Casimir inequalities for a spin-½ Heisenberg strip with three sites, ten squares and six hexagons per cell

Each cell n ∈ ℤ has spins aₙ, bₙ and cₙ of length ½ (ħ = 1), and

H = Σₙ [aₙ·bₙ + bₙ·cₙ₊₁ + 2 (aₙ·cₙ + aₙ·aₙ₊₁ + cₙ·cₙ₊₁ + bₙ·bₙ₊₁ + cₙ·aₙ₊₂)].

Bound the ground-state energy per cell, e, in exact rationals by adding angular momenta.

Bounds and percentage ranges are rounded outwards (lower ends down, upper ends up). The gap and percentages come from the printed bounds.

Averaged over n, let x = ⟨aₙ·bₙ + bₙ·cₙ₊₁⟩/2, y = ⟨aₙ·cₙ⟩, z = ⟨aₙ·aₙ₊₁ + cₙ·cₙ₊₁⟩/2, u = ⟨bₙ·bₙ₊₁⟩ and v = ⟨cₙ·aₙ₊₂⟩, so that e = 2x + 2y + 4z + 2u + 2v. A block here is two groups of spins, with one coupling inside each and one between them. The pairs in a group of total length A add up to [A(A + 1) − Σs(s + 1)]/2, and groups of lengths A ≥ B have a scalar product in [−B(A + 1), AB]. A block's lowest level, averaged over its images under the lattice's symmetries, is a linear inequality on the means, and a linear program combines these.

Single bonds give x ≥ −3/4, y ≥ −3/4, z ≥ −3/4, u ≥ −3/4 and v ≥ −3/4, so e ≥ −3/2 − 3/2 − 3 − 3/2 − 3/2 = −9.

Blocks of three spins:
- a₃·(c₁ + b₃) ≥ −½×(1 + 1), so x + v ≥ −1 (the last optimum had −3/2).
- a₁·(c₁ + a₂) ≥ −½×(1 + 1), so y + z ≥ −1 (was −3/2).
- a₂·(a₁ + a₃) ≥ −½×(1 + 1), so z ≥ −1/2 (was −3/4).
- b₂·(b₁ + b₃) ≥ −½×(1 + 1), so u ≥ −1/2 (was −3/4).
Then e = 2(x + v) + 2(y + z) + 2z + 2u ≥ −2 − 2 − 1 − 1 = −6. An optimal point is x = −1/2, y = −1/2, z = −1/2, u = −1/2, v = −1/2.

Blocks of four spins:
- a₂·(a₁ + b₂ + a₃) ≥ −½×(3/2 + 1), so x + 2z ≥ −5/4 (was −3/2).
- b₂·(b₁ + a₂ + b₃) ≥ −½×(3/2 + 1), so x + 2u ≥ −5/4 (was −3/2).
- c₁·(a₁ + c₂ + a₃) ≥ −½×(3/2 + 1), so y + z + v ≥ −5/4 (was −3/2).
Then e = (x + 2z) + (x + 2u) + 2(y + z + v) ≥ −5/4 − 5/4 − 5/2 = −5. An optimal point is x = −5/12, y = −5/12, z = −5/12, u = −5/12, v = −5/12.

Blocks of five spins:
- b₂·(b₁ + a₂ + b₃ + c₃) ≥ −½×(2 + 1), so x + u ≥ −3/4 (was −5/6).
- c₂·(c₁ + a₂ + c₃ + a₄) ≥ −½×(2 + 1), so y + 2z + v ≥ −3/2 (was −5/3).
Then e = 2(x + u) + 2(y + 2z + v) ≥ −3/2 − 3 = −9/2 = −4.5. An optimal point is x = −1/4, y = −1/4, z = −1/4, u = −1/2, v = −3/4. Such blocks of six gain nothing in x, y, z, u and v alone.

All two-group blocks of up to six among nine consecutive spins (ordered a₁, b₁, c₁, a₂, …), with 17 unknowns, stay at −9/2.

From above, take products of blocks in which two groups at full length are coupled to their least total spin. The projection theorem gives the moments, and a bond between blocks has their product. Periods of 1, 2 and 3 cells were searched.
- Single spins, repeated every two cells: point a₁, b₂, c₂ up and b₁, c₁, a₂ down. Then x = −1/4, y = −1/4, z = −1/4, u = −1/4 and v = −1/4, so e ≤ −3.
- Pairs: nothing lower was found.
- Up to four spins: nothing lower was found.

Numerically, weighted clusters of 13 spins certify e ≥ −4.224 (2 s for the best cluster tried), and a matrix-product state of bond dimension 32 certifies e ≤ −4.000 (1 s). The gap between the rational bounds −9/2 and −3 is 1.50, about 38% of |e| ≈ 4.000. By the numerical bounds, the rational lower bound's own error is 18 to 34% of that gap.

The matrix-product state has x = −0.249, y = −0.342, z = −0.338, u = −0.403 and v = −0.330 (uncertified). Its excess over −9/2, which includes its own error, is the sum of each inequality's slack times its multiplier:

inequality | slack | multiplier | product
x + u ≥ −3/4 | 0.098 | 2 | 0.196
y + 2z + v ≥ −3/2 | 0.152 | 2 | 0.304

These products, from the rounded means, add up to 0.500.

With coupling J on the y, z, u and v bonds, e = 2x + Jy + 2Jz + Ju + Jv. Other blocks then matter too:
- b₁·(a₁ + c₂) ≥ −½×(1 + 1), so x ≥ −1/2.
- a₃·(c₁ + a₂ + b₃ + c₃ + a₄) ≥ −½×(5/2 + 1), so x + y + 2z + v ≥ −7/4.

J | optimal x, y, z, u, v | e ≥
0 to 1 | −1/2, −1/4, −1/4, −1/4, −1/2 | −1 − (3/2)J
1 to 4 | −1/4, −1/4, −1/4, −1/2, −3/4 | −1/2 − 2J